Testing the pair occupations of four fermion modes

Let pᵢ = ⟨nᵢ⟩ and pᵢⱼ = ⟨nᵢnⱼ⟩, in percent. Does any state, with any mixture of particle numbers, have these values?
  (a) p₁ = 36, p₂ = 36, p₃ = 42, p₄ = 38, p₁₂ = 6, p₁₃ = 12, p₁₄ = 6, p₂₃ = 16, p₂₄ = 6, p₃₄ = 4
  (b) p₁ = 60, p₂ = 66, p₃ = 60, p₄ = 64, p₁₂ = 26, p₁₃ = 32, p₁₄ = 38, p₂₃ = 32, p₂₄ = 42, p₃₄ = 26
  (c) p₁ = 45, p₂ = 60, p₃ = 60, p₄ = 45, p₁₂ = 25, p₁₃ = 35, p₁₄ = 30, p₂₃ = 50, p₂₄ = 20, p₃₄ = 40
  (d) p₁ = 42, p₂ = 54, p₃ = 36, p₄ = 52, p₁₂ = 24, p₁₃ = 10, p₁₄ = 32, p₂₃ = 28, p₂₄ = 20, p₃₄ = 28

(a) A two-body density matrix must obey the N-representability conditions D, G and Q. Their diagonal parts say that a pair's four outcomes have nonnegative probabilities, pᵢⱼ, pᵢ − pᵢⱼ, pⱼ − pᵢⱼ and 100 − pᵢ − pⱼ + pᵢⱼ:
modes | both | first only | second only | neither
1 2 | 6 | 30 | 30 | 34
1 3 | 12 | 24 | 30 | 34
1 4 | 6 | 30 | 32 | 32
2 3 | 16 | 20 | 26 | 38
2 4 | 6 | 30 | 32 | 32
3 4 | 4 | 38 | 34 | 24
For three modes, the unknown ⟨nᵢnⱼnₖ⟩ cancels between opposite outcomes. All three agree with probability 100 − pᵢ − pⱼ − pₖ + pᵢⱼ + pᵢₖ + pⱼₖ (the T1 condition), and i alone differs with pᵢ − pᵢⱼ − pᵢₖ + pⱼₖ (T2):
modes | agree | each alone differs
1 2 3 | 20 | 34, 26, 20
1 2 4 | 8 | 30, 30, 32
1 3 4 | 6 | 22, 32, 40
2 3 4 | 10 | 18, 28, 44

All pass. But X = n₁ + n₂ + n₃ + n₄ − 1 is a whole number, so X(X − 1)/2 ≥ 0. As n² = n, its mean in percent would be
  100 − p₁ − p₂ − p₃ − p₄ + p₁₂ + p₁₃ + p₁₄ + p₂₃ + p₂₄ + p₃₄ = 100 − 36 − 36 − 42 − 38 + 6 + 12 + 6 + 16 + 6 + 4 = −2,
so no state has these values.

(b) For pairs:
modes | both | first only | second only | neither
1 2 | 26 | 34 | 40 | 0
1 3 | 32 | 28 | 28 | 12
1 4 | 38 | 22 | 26 | 14
2 3 | 32 | 34 | 28 | 6
2 4 | 42 | 24 | 22 | 12
3 4 | 26 | 34 | 38 | 2
For triples:
modes | agree | each alone differs
1 2 3 | 4 | 34, 40, 22
1 2 4 | 16 | 38, 36, 10
1 3 4 | 12 | 16, 40, 32
2 3 4 | 10 | 18, 44, 28

All pass. But X = n₁ + n₂ + n₃ + n₄ − 2 is a whole number, so X(X − 1)/2 ≥ 0. Its mean in percent would be
  300 − 2p₁ − 2p₂ − 2p₃ − 2p₄ + p₁₂ + p₁₃ + p₁₄ + p₂₃ + p₂₄ + p₃₄ = 300 − 120 − 132 − 120 − 128 + 26 + 32 + 38 + 32 + 42 + 26 = −4,
so no state has these values.

(c) For pairs:
modes | both | first only | second only | neither
1 2 | 25 | 20 | 35 | 20
1 3 | 35 | 10 | 25 | 30
1 4 | 30 | 15 | 15 | 40
2 3 | 50 | 10 | 10 | 30
2 4 | 20 | 40 | 25 | 15
3 4 | 40 | 20 | 5 | 35
For triples:
modes | agree | each alone differs
1 2 3 | 45 | 35, 20, 0
1 2 4 | 25 | 10, 45, 20
1 3 4 | 55 | 20, 15, 10
2 3 4 | 45 | 30, −10, 35

The negative entry for modes 2, 3 and 4 rules them out. In another form, X = n₂ − n₃ + n₄ is a whole number, so X(X − 1)/2 ≥ 0. Its mean in percent would be
  p₃ − p₂₃ + p₂₄ − p₃₄ = 60 − 50 + 20 − 40 = −10,
so no state has these values.

(d) For pairs:
modes | both | first only | second only | neither
1 2 | 24 | 18 | 30 | 28
1 3 | 10 | 32 | 26 | 32
1 4 | 32 | 10 | 20 | 38
2 3 | 28 | 26 | 8 | 38
2 4 | 20 | 34 | 32 | 14
3 4 | 28 | 8 | 24 | 40
For triples:
modes | agree | each alone differs
1 2 3 | 30 | 36, 12, 22
1 2 4 | 28 | 6, 42, 24
1 3 4 | 40 | 28, 30, 2
2 3 4 | 34 | 34, 0, 32

All pass. But X = −n₁ + n₂ − n₃ + n₄ is a whole number, so X(X − 1)/2 ≥ 0. Its mean in percent would be
  p₁ + p₃ − p₁₂ + p₁₃ − p₁₄ − p₂₃ + p₂₄ − p₃₄ = 42 + 36 − 24 + 10 − 32 − 28 + 20 − 28 = −4,
so no state has these values.